Bose–Hubbard model on the triangular bilayer at filling 1/2

Each site of the infinite triangular bilayer (one layer directly above the other) holds any number of bosons, n = b†b. A site has 6 in-plane bonds and 1 interlayer bond.
H = −Σ_in-plane K_ij − Σ_interlayer K_ij + Σ u_i, with K_ij = b_i†b_j + h.c. and u = 30n(n − 1).
Bound e, the lowest energy per site at mean density ⟨n⟩ = 1/2.

Bounds and percentage ranges are rounded outwards (lower ends down, upper ends up), and the tail's coefficients down. Gaps and other percentages come from the printed numbers.

Anderson's bound writes H as a sum of overlapping cluster Hamiltonians h, each at least its lowest level. Single bonds need no chemical potential here. Each h conserves N = Σ n, so small N can be diagonalized (levels at or near the minimum are rounded down, to certified floors). For the tail of large N, h is bounded by a sum of one-site floors, since ±K_ij ≤ n_i + n_j.
An in-plane bond has h = −K₁₂ + (1/7)(u₁ + u₂). On |1, 1⟩, |2, 0⟩ (symmetrized) it is [0, −2; −2, 60/7]. For N = 0…2 the lowest levels are 0, −1.0001, −0.444. For whole n the floor is (30/7)n² − (37/7)n ≥ 8n − 66/7 on each end, so h ≥ 8N − 132/7, which is at least 5.1428 from N = 3 on.
An interlayer bond has the same h as an in-plane bond.
So e ≥ 3 × (−1.0001) + 1/2 × (−1.0001) ≥ −3.501.

For the star of bonds around a site, let h be 0.51u + 0.53n at the centre, plus the mean of 0.42u + 0.46n − 3K over its 6 in-plane neighbours, plus 0.07u + 0.08n − 0.5K for its interlayer neighbour. For N = 0…9 the lowest levels are 0, −1.039, −1.452, −1.657, −1.7131, −1.632, −1.402, −0.964, 0.113, 3.707. For whole n the floor is 15.3n² − 18.27n ≥ 3n − 5.97 on the centre, 2.1n² − (757/300)n ≥ 3n − 3.4234 on each of 6 tips and 2.1n² − 2.52n ≥ 3n − 3.42 on one tip, so h ≥ 3N − 29.9304, which is at least 0.0696 from N = 10 on. The stars add up to H with u replaced by u + 1.07n, so e ≥ −0.535 − 1.7131 ≥ −2.249.

Trial states bound e from above. The best Gutzwiller product of one-site states that was found has probabilities P(0), P(1), … ≈ 0.504, 0.493, 0.003, <0.001, … with |⟨b⟩| = 0.56. From its unrounded amplitudes, on-site energy 0.216 and hopping −2.178 give e ≤ −1.962. Products of clusters of 2 sites, holding all the interlayer bonds, give −1.973. Those of 3 sites, holding 1/3 of the in-plane bonds, give −1.986. Those of 4 sites, holding 5/12 of the in-plane bonds, give −1.993.

In the table, a cluster's bonds first have equal weights within a class, each with its share of its ends. Then each u, n and bond gets its own weight. The chemical potential is optimized for every entry. Sectors up to the listed N (lower for a row's smaller clusters) are certified one by one, on symmetric states, which hold the lowest level by Perron–Frobenius. A star's rim is the bonds among its tips. Gaps from the reweighted bounds to −1.993 are relative to T = 2.21, the size of the hopping energy in the cluster product.
clusters | sites | N ≤ | states in the largest sector | e ≥ (equal) | e ≥ (reweighted) | gap | seconds
bonds | 2, 2 | 24 | 13 | −3.501 | −3.501 | 68% | 0.1
triangles + interlayer bonds | 3, 2 | 5 | 5 | −2.705 | −2.680 | 31% | 0.04
two triangles on one bond + interlayer bonds | 4, 2 | 6 | 30 | −2.714 | −2.675 | 31% | 0.08
stars | 8 | 11 | 567 | −2.249 | −2.249 | 12% | 0.3
stars with their rims | 8 | 11 | 3127 | −2.301 | −2.248 | 12% | 1

Once averaged over the lattice's symmetries, a state has the same ⟨n⟩, ⟨u⟩ and ⟨K⟩ throughout each class, and reweighting exploits that. The optimum of the equally weighted stars with their rims has these uncertified averages:
part | averages | its best share of the class's u or K
α: 1 site of degree 7 | ⟨n⟩ = 0.50, ⟨u⟩ = 0.215 | 0.49
β: 6 sites of degree 3 | ⟨n⟩ = 0.50, ⟨u⟩ = 0.201 | 0.44
γ: 1 site of degree 1 | ⟨n⟩ = 0.50, ⟨u⟩ = 0.186 | 0.07
6 in-plane bonds α–β | ⟨K⟩ = 0.67 | 0.95
1 interlayer bond α–γ | ⟨K⟩ = 0.77 | 1.00
6 in-plane bonds β–β | ⟨K⟩ = 0.74 | 0.05
After reweighting, ⟨u⟩ = 0.215 on sites, ⟨K⟩ = 0.70 on in-plane bonds and ⟨K⟩ = 0.71 on interlayer bonds. Leaving the weights of n, of u or of the bonds unoptimized gives −2.251, −2.271 or −2.301. With all weights free, also making equivalent sites agree on every P(n) up to n = 4 adds nothing visible. At the reweighted optimum (−2.248) the 8-site cluster has N = 4, and P(n) ≈ 0.504, 0.493, 0.003, <0.001, … on a site of degree 7, against 0.504, 0.493, 0.003, <0.001, … in the cluster product. Thus −2.248 ≤ e ≤ −1.993, and the Gutzwiller bound is too high by 1.4% to 13% of T.

With the hopping scaled by s, using reweighted stars with their rims:
s | e ≥ | Gutzwiller e ≤ | its largest |⟨b⟩|
1/4 | −0.518 | −0.450 | 0.51
1/2 | −1.067 | −0.927 | 0.53
3/4 | −1.645 | −1.431 | 0.54
5/4 | −2.875 | −2.520 | 0.57
3/2 | −3.525 | −3.104 | 0.58
2 | −4.881 | −4.343 | 0.61
As e is concave in s, the true hopping energy at s = 1 is at least (−4.881 + 1.993)/1 = −2.888 and at most (−1.993 + 0.518)/0.75 < −1.966.